A spin-1 Coulomb problem with Weyl spin–orbit coupling, in a Zeeman field

In effective atomic units, H = ½p² + 0.4S·p − S_z − 1/r, with spin-1 matrices S. Enclose E, the second level with J_z = L_z + S_z = 1, in the 3D continuum.

Bounds are rounded outwards (lower ones down, upper ones up), and each ε up to which W ≥ 0 is proved is rounded down. Gaps and percentages come from the printed numbers.

Without the attraction, H₀ has the lowest band ½p² − √((0.4p_x)² + (0.4p_y)² + (0.4p_z − 1)²). At its minimum the spin lies along the field, and the energy is E₀ = −0.4²/2 − 1 = −1.08.

Giving 0.275p² to the attraction puts its second level in this sector, n = 2, at −0.125/0.55. Then the band of H₀ − 0.275p² starts at −0.4²/0.9 − 1 = −53/45. Together, E ≥ −1.4051.

To prove E ≥ ε, show that H − ε has at most one negative eigenvalue. For a share t of the kinetic energy, write H − ε = [t(p² + λ²)/2 − 1/r] + W. The bracket is diagonal in the Sturmians, which are Coulomb functions with the common exponent λ and ⟨1/r⟩ = 1, here times i^ℓ. Its entries are tλn − 1, with n = radial nodes + ℓ + 1, so only the first few are negative. If W ≥ 0, then W ≥ WP(PWP)⁻¹PW for any projector P (Aronszajn), and with P on a few Sturmians that leaves a finite matrix.

Now P takes all Sturmians with n ≤ N. The upper bound is Rayleigh–Ritz's in the same shells, with its own λ, and both are checked in interval arithmetic.
N | functions | λ | t | lower | upper | gap/binding | seconds, given λ
2 | 4 | 0.8 | 0.49 | −1.314 | −1.125 | 1.4 | 0.009
3 | 10 | 0.8 | 0.39 | −1.261 | −1.187 | 0.55 | 0.009
5 | 31 | 0.8 | 0.315 | −1.2181 | −1.2126 | 0.041 | 0.01
7 | 64 | 0.8 | 0.309 | −1.21482 | −1.21458 | 0.0018 | 0.02
10 | 136 | 0.8 | 0.309 | −1.21468167 | −1.21468030 | 1.0e-5 | 0.05
14 | 274 | 0.8 | 0.3 | −1.2146809705 | −1.2146809691 | 1.0e-8 | 0.08
The binding energy obeys 0.1346809691 ≤ E₀ − E ≤ 0.1346809705, and relative gaps use its lower end. The earlier lower bound falls short of the best upper one by 141% (shared kinetic energy).

Keeping only the lowest angular momenta, at N = 10 and the same λ, with t searched afresh:
max ℓ | its weight in ψ at N = 14 (uncertified) | lower | upper
0 | 0.1576 | −1.42 | −1.125
1 | 0.4082 | −1.284 | −1.193
2 | 0.2947 | −1.246 | −1.2093
3 | 0.1065 | −1.226 | −1.2126
4 | 0.0266 | −1.2169 | −1.21388

At N = 10 and λ = 0.8, a small t leaves more Sturmians with tλn < 1, and a large t makes W ≥ 0 fail sooner:
t | 1/(tλ) | W ≥ 0 is proved up to ε = | lower
0.03 | 41.7 | −1.0921 | none found
0.08 | 15.6 | −1.1126 | none found
0.2 | 6.25 | −1.1640 | −1.2146852
0.309 | 4.05 | −1.21466 | −1.21468167
0.61 | 2.05 | −1.4004 | −1.401

The best Ritz function's moments (uncertified) are ⟨1/r⟩ ≈ 0.266, ⟨r⟩ ≈ 5.55, ⟨S·p⟩ ≈ −0.448 and ⟨S_z⟩ ≈ 0.992.

Other levels, bounded the same way:
sector | level | lower | upper | level − E ≥ | ≤
J_z = 0 | 1 | −1.22790 | −1.22789 | −0.01322 | −0.01320
J_z = 2 | 1 | −1.21859 | −1.21858 | −0.00391 | −0.00389
J_z = −1 | 1 | −1.14358 | −1.14357 | 0.07110 | 0.07112
J_z = 1 | 1 | −1.60770 | −1.60769 | −0.39302 | −0.39300

Varying a factor on the coupling:
factor | E₀ | binding at least | at most
0.3 | −1.0072 | 0.12588 | 0.12589
0.7 | −1.0392 | 0.12978 | 0.12979
1 | −1.08 | 0.13468 | 0.13469
1.4 | −1.1568 | 0.14369 | 0.14370